Weighted cluster bounds for the spinless t–V model on the simple cubic lattice at n = 1/3

Spinless fermions move on an infinite three-dimensional lattice. The bond vectors, in the lattice basis, are (1,0,0), (0,1,0), (0,0,1). Each site has six bonds.

  H = Σ_bonds [−t T_ij + V n_i n_j],

with T_ij = c†_i c_j + h.c. and n_i = c†_i c_i. Here t = 1 and V = 2. There are n = 1/3 fermions per site, and e is the ground-state energy per site. How well do clusters of 2 to 14 sites bound e from below?

Bounds are rounded outwards (lower ones down, upper ones up), and a tiny safety margin can shift even round values. Unless stated otherwise, gaps and percentages come from the printed numbers.

Single bonds. First write H as a sum of two-site operators h.
  3 per cell: h = −T_12 + 2 n_1 n_2. With N = 0 to 2 fermions the lowest levels are 0, −1 and 2.
A bond holds N = 2/3 on average, and the cheapest mixture has N = 0 and 1, with weights 1/3 and 2/3, so e ≥ 3 × [1/3 × (0) + 2/3 × (−1)] = −2.0000.

Upper bounds come from trial states. Uncorrelated sites, filled at random, have energy 2/3. A Hartree–Fock state in a doubled cell (densities that differ by up to 0.42 on equivalent sites) gives e ≤ −0.4113. Separate rods holding 13/18 of the bonds, in matrix-product states of bond dimension 50, give e ≤ −0.2957. A gap is the distance from a lower bound to −0.4113, relative to the energy 2/3 + 0.4113 ≈ 1.0780 gained over the uncorrelated sites.

Anderson's clusters. Averaging a ground state over the lattice's symmetries keeps its energy and gives equivalent terms equal means. So if a cluster operator h has the same total coefficient, for each type of term, as one cell of H − μ Σ n_i, then e − (1/3)μ = ⟨h⟩, which is at least the lowest level λ of h over all sectors of particle number. Each bound has its own best μ, and a cluster's means refer to a mixture of the lowest states of h with the right density. The table gives the lower bound on e when each total is shared equally, and when the shares are optimized. Sites are named by position, so 100 is the site at (1,0,0).
row | sites | shape | bonds | largest sector | equal weights | optimized | gap | seconds
(a) | 000 001 010 | path | 2 | 3 | −2.1214 | −2.0001 | 147% | <0.1
(b) | 000 001 010 011 | 4-ring | 4 | 6 | −1.3091 | −1.3091 | 83% | <0.1
(c) | 000 001 010 100 | star | 3 | 6 | −1.5511 | −1.5079 | 102% | <0.1
(d) | 000 001 010 011 100 | 4-ring, one dangling site | 5 | 10 | −1.3728 | −1.2388 | 77% | <0.1
(e) | 001 010 011 012 021 | star | 4 | 10 | −1.2676 | −1.2471 | 78% | <0.1
(f) | 000 001 010 011 100 101 | two 4-rings | 7 | 20 | −1.3120 | −1.1257 | 66% | <0.1
(g) | 001 010 011 012 021 111 | star | 5 | 20 | −1.0937 | −1.0822 | 62% | <0.1
(h) | 000 001 010 011 100 101 110 | three 4-rings | 9 | 35 | −1.0735 | −1.0257 | 57% | <0.1
(i) | 011 101 110 111 112 121 211 | star | 6 | 35 | −0.9739 | −0.9667 | 52% | <0.1
(j) | 000 001 010 011 100 101 110 111 | six 4-rings | 12 | 70 | −0.8659 | −0.8659 | 42% | <0.1
(k) | 011 012 101 110 111 112 121 211 | 4-ring, four dangling sites | 8 | 70 | −1.1263 | −0.9146 | 47% | 0.1
(l) | 000 001 002 010 011 100 101 110 111 | six 4-rings, one dangling site | 13 | 126 | −0.9642 | −0.8659 | 42% | 0.2
(m) | 010 011 012 101 110 111 112 121 211 | two 4-rings, three dangling sites | 10 | 126 | −1.1729 | −0.8838 | 44% | 0.2
(n) | 000 001 002 010 011 012 100 101 110 111 | seven 4-rings | 15 | 252 | −0.9632 | −0.8642 | 42% | 0.4
(o) | 010 011 012 021 101 110 111 112 121 211 | three 4-rings, two dangling sites | 12 | 252 | −1.0864 | −0.8518 | 41% | 0.4
(p) | 000 001 002 010 011 012 100 101 102 110 111 112 | eleven 4-rings | 20 | 924 | −0.9287 | −0.8465 | 40% | 0.6
(q) | 011 012 101 102 110 111 112 113 121 122 211 212 | four 4-rings, two dangling sites | 15 | 924 | −1.0415 | −0.7984 | 36% | 0.7
(r) | 000 001 002 010 011 012 021 100 101 102 110 111 112 121 | twelve 4-rings | 23 | 3432 | −0.9363 | −0.8238 | 38% | 3
(s) | 010 011 012 021 101 110 111 112 120 121 122 131 211 221 | six 4-rings, two dangling sites | 19 | 3432 | −1.0034 | −0.7848 | 35% | 8
With equal weights (d), (f), (k), (l), (m), (n), (o), (p), (q), (r) and (s) each lose to some smaller cluster. Optimized, (n) with 10 sites beats every equal-weight row. At equal size, optimized (g) beats (f), (i) beats (h), (o) beats (n), (q) beats (p) and (s) beats (r) despite having fewer bonds.

Number the sites as listed, from 1. Row (c) has bonds 12 13 14. Its optimized weights, at μ = 0.763, round to
  h = −3(T_12 + T_13 + T_14)/3 + 6(n_1 n_2 + n_1 n_3 + n_1 n_4)/3 + 0.444 n_1 − 1.207(n_2 + n_3 + n_4)/3.
With 0, 1, 2, … fermions the lowest levels are about 0.00, −1.762, −1.62, −1.762, 5.24. The proved minimum gives e ≥ −1.7624 + 0.763 × 1/3 ≥ −1.5081. A separate certificate, not shown, has less rounded coefficients, and its own minimum over all particle numbers gives −1.5079.

Row (f) has bonds 12 13 15 24 26 34 56. Its optimized weights, at μ = 0.62, round to
  h = −0.63 T_12 − 1.77(T_13 + T_15 + T_24 + T_26)/4 − 0.6(T_34 + T_56)/2 + 1.44 n_1 n_2 + 4.72(n_1 n_3 + n_1 n_5 + n_2 n_4 + n_2 n_6)/4 − 0.16(n_3 n_4 + n_5 n_6)/2 − 0.66(n_1 + n_2)/2 + 0.04(n_3 + n_4 + n_5 + n_6)/4.
The levels are about 0.00, −1.335, −1.336, −1.332, −0.73, 1.14, 5.38. The proved minimum gives e ≥ −1.3357 + 0.62 × 1/3 ≥ −1.1291. A separate certificate with less rounded coefficients gives −1.1257.

Row (g) has bonds 13 23 34 35 36. Its optimized weights, at μ = 0.843, round to
  h = −3(T_13 + T_23 + T_34 + T_35 + T_36)/5 + 6(n_1 n_3 + n_2 n_3 + n_3 n_4 + n_3 n_5 + n_3 n_6)/5 − 1.038(n_1 + n_2 + n_4 + n_5 + n_6)/5 + 0.195 n_3.
The levels are about 0.00, −1.363, −1.18, −1.16, −1.24, −1.364, 5.16. The proved minimum gives e ≥ −1.3637 + 0.843 × 1/3 = −1.0827. A separate certificate with less rounded coefficients gives −1.0822.

Row (l) has bonds 12 14 16 23 25 27 45 48 59 67 68 79 89. In its certificate, at μ = 0.49, h is the sum over rows of the coefficient times the average of the operators.
operators | equal share | mean at equal shares (uncertified) | optimized coefficient, rounded
T_ij, total −3:
  T_12, T_25, T_27 | 3/13 | 0.24 | −0.75
  T_14, T_16, T_45, T_59, T_67, T_79 | 6/13 | 0.39 | −1.5
  T_23 | 1/13 | 0.81 | 0
  T_48, T_68, T_89 | 3/13 | 0.36 | −0.75
n_i n_j, total 6:
  n_1 n_2, n_2 n_5, n_2 n_7 | 3/13 | 0.05 | 1.5
  n_1 n_4, n_1 n_6, n_4 n_5, n_5 n_9, n_6 n_7, n_7 n_9 | 6/13 | 0.02 | 3
  n_2 n_3 | 1/13 | 0.02 | 0
  n_4 n_8, n_6 n_8, n_8 n_9 | 3/13 | 0.03 | 1.5
n_i, total −0.49:
  n_1, n_5, n_7 | 1/3 | 0.25 | −0.18
  n_2 | 1/9 | 0.34 | −0.06
  n_3 | 1/9 | 0.58 | 0
  n_4, n_6, n_9 | 1/3 | 0.37 | −0.19
  n_8 | 1/9 | 0.22 | −0.06
The levels are about 0.00, −0.81, −1.030, −1.030, −1.030, −0.91, 0.35, 1.72, 3.32, 5.51. The proved minimum gives e ≥ −1.0302 + 0.49 × 1/3 ≥ −0.8669. A separate certificate with less rounded coefficients gives −0.8659. Equal weights let ⟨T_23⟩ exceed ⟨T_12⟩ by 0.57, and the optimum brings both to about 0.37. Site 3 ends up unused.

Reweighting (l) gains 0.0983, or 18% of its gap at equal weights. By the unrounded bounds of separate runs, reweighting only T_ij gives 93% of that gain, only n_i gives 39% and only n_i n_j gives 22%. Reweighting all but T_ij gives 72%, all but n_i gives 94% and all but n_i n_j gives 93%.

The gap 0.4546 of (l) splits among the terms of H by the difference of their uncertified means:
term | coefficient per site | mean in the bound | in the best trial state | part of the gap
T_ij | −3 | 0.3676 | 0.2426 | 0.375
n_i n_j | 6 | 0.0395 | 0.0528 | 0.080

Result: −0.7848 ≤ e ≤ −0.4113, a gap of 35%. The lower bound comes from row (s), by a separate certificate that is not shown.